Four strictly correlated electrons in a dot of 15 squares

In the continuous plane, the density ρ is constant on unit squares, listed with their lowest corners: A (1,0) 0.3, B (2,0) 0.25, C (1,1) 0.5, D (2,1) 0.35, E (3,1) 0.3, F (4,1) 0.5, G (0,2) 0.2, H (1,2) 0.3, J (2,2) 0.25, K (3,2) 0.25, L (4,2) 0.25, M (0,3) 0.15, P (1,3) 0.15, Q (2,3) 0.15, R (1,4) 0.1. Pairs at distance d repel with w = 1/d. V is the least mean repulsion of any plan, a joint distribution of the 4 positions with density ρ.

Bounds on V are rounded outwards (lower ones down, upper ones up). Gaps come from the printed numbers.

With ∫rρ = (10, 7.9) and ∫r²ρ ≈ 51.167, the mean d² of a pair is at most (2/3)(51.167 − 162.41/4) = 7.043, which would need a fixed centre of mass. As w is falling and convex in d², V ≥ 2.260.

A plan on cell centres becomes a continuous one, with the same distances, when all particles slide together across their cells. This one gives V ≤ 2.796:
probability | cells | d² | repulsion, rounded
0.1 | ADFH | 2, 10, 4, 4, 2, 10 | 0.707 + 0.316 + 0.500 + 0.500 + 0.707 + 0.316 = 3.046
0.075 | ADHL | 2, 4, 13, 2, 5, 9 | 0.707 + 0.500 + 0.277 + 0.707 + 0.447 + 0.333 = 2.971
0.025 | AEHL | 5, 4, 13, 5, 2, 9 | 0.447 + 0.500 + 0.277 + 0.447 + 0.707 + 0.333 = 2.711
0.1 | AFHK | 10, 4, 8, 10, 2, 4 | 0.316 + 0.500 + 0.354 + 0.316 + 0.707 + 0.500 = 2.693
0.125 | BCKM | 2, 5, 13, 5, 5, 10 | 0.707 + 0.447 + 0.277 + 0.447 + 0.447 + 0.316 = 2.641
0.125 | BFGJ | 5, 8, 4, 17, 5, 4 | 0.447 + 0.354 + 0.500 + 0.243 + 0.447 + 0.500 = 2.491
0.1 | CDFQ | 1, 9, 5, 4, 4, 8 | 1.000 + 0.333 + 0.447 + 0.500 + 0.500 + 0.354 = 3.134
0.025 | CEJM | 4, 2, 5, 2, 13, 5 | 0.500 + 0.707 + 0.447 + 0.707 + 0.277 + 0.447 = 3.085
0.1 | CEJR | 4, 2, 9, 2, 13, 5 | 0.500 + 0.707 + 0.333 + 0.707 + 0.277 + 0.447 = 2.971
0.15 | CELP | 4, 10, 4, 2, 8, 10 | 0.500 + 0.316 + 0.500 + 0.707 + 0.354 + 0.316 = 2.693
0.025 | DFGK | 4, 5, 2, 17, 2, 9 | 0.500 + 0.447 + 0.707 + 0.243 + 0.707 + 0.333 = 2.937
0.05 | DFGQ | 4, 5, 4, 17, 8, 5 | 0.500 + 0.447 + 0.500 + 0.243 + 0.354 + 0.447 = 2.491

For a lower bound, take any plan and round each coordinate up or down at random, independently and without bias, to a mesh of spacing h. That adds a variance of h²/6 on average, so if w″ ≤ κ the repulsion rises by at most κh²/6 for each pair and axis, or 2κh² in all. Lowering 1/d to (3c² − d²)/(2c³) for d < c makes κ = 2/c³. Whatever the plan, each cell's weight goes equally to its corners, giving node occupations m. So for any potential u on the nodes, the rounded plan costs at least the mesh bound, Σmu + min(repulsion − Σu), minimized over all their configurations. For h = 1 and c = 2.4, with an optimal u rounded:
y = 0, x = 1, 2, 3: m = 0.075, 0.1375, 0.0625; u = 0.212, 0.361, 0.381
y = 1, x = 1, 2, 3, 4, 5: m = 0.2, 0.35, 0.225, 0.2, 0.125; u = 0.448, 0.646, 0.668, 0.507, 0.231
y = 2, x = 0, 1, 2, 3, 4, 5: m = 0.05, 0.25, 0.35, 0.2875, 0.325, 0.1875; u = 0.237, 0.548, 0.757, 0.77, 0.573, 0.269
y = 3, x = 0, 1, 2, 3, 4, 5: m = 0.0875, 0.2, 0.2125, 0.1625, 0.125, 0.0625; u = 0.184, 0.438, 0.62, 0.621, 0.445, 0.195
y = 4, x = 0, 1, 2, 3: m = 0.0375, 0.1, 0.1, 0.0375; u = 0.054, 0.201, 0.319, 0.308
y = 5, x = 1, 2: m = 0.025, 0.025; u = 0, 0.056
Rounded down, Σmu is 2.0286 and the minimum is 0.3202, with particles at (3, 1), (3, 1), (1, 3) and (5, 3).

Finer meshes, with upper bounds from sliding plans across cells of side h (the best of which stands for V in gap/V), give
h | nodes | c | mesh bound | 2κh², rounded up | V ≥ | V ≤ | gap/V | time
1 | 26 | 2.4 | 2.348 | 0.290 | 2.058 | 2.796 | 28% | 0.07 s
1/2 | 81 | 2.1 | 2.482 | 0.108 | 2.374 | 2.630 | 9.7% | 2 s

Averages over the finest plan (uncertified):
one electron in | the others' centre | nearest neighbour
A, around (1.5, 0.5) | (2.8, 2.3) | 1.8
B, around (2.5, 0.5) | (2.5, 2.5) | 1.8
C, around (1.5, 1.5) | (2.9, 2.2) | 1.6
D, around (2.5, 1.5) | (2.5, 2.1) | 1.7
E, around (3.5, 1.5) | (2.2, 2.2) | 1.8
F, around (4.5, 1.5) | (1.9, 2.1) | 2.0
G, around (0.5, 2.5) | (3.0, 1.7) | 2.0
H, around (1.5, 2.5) | (3.1, 1.7) | 1.7
J, around (2.5, 2.5) | (2.2, 1.8) | 1.7
K, around (3.5, 2.5) | (2.2, 1.8) | 1.9
L, around (4.5, 2.5) | (2.0, 1.8) | 1.9
M, around (0.5, 3.5) | (2.9, 1.6) | 2.3
P, around (1.5, 3.5) | (2.7, 1.4) | 2.0
Q, around (2.5, 3.5) | (2.7, 1.5) | 2.1
R, around (1.5, 4.5) | (2.6, 1.5) | 2.6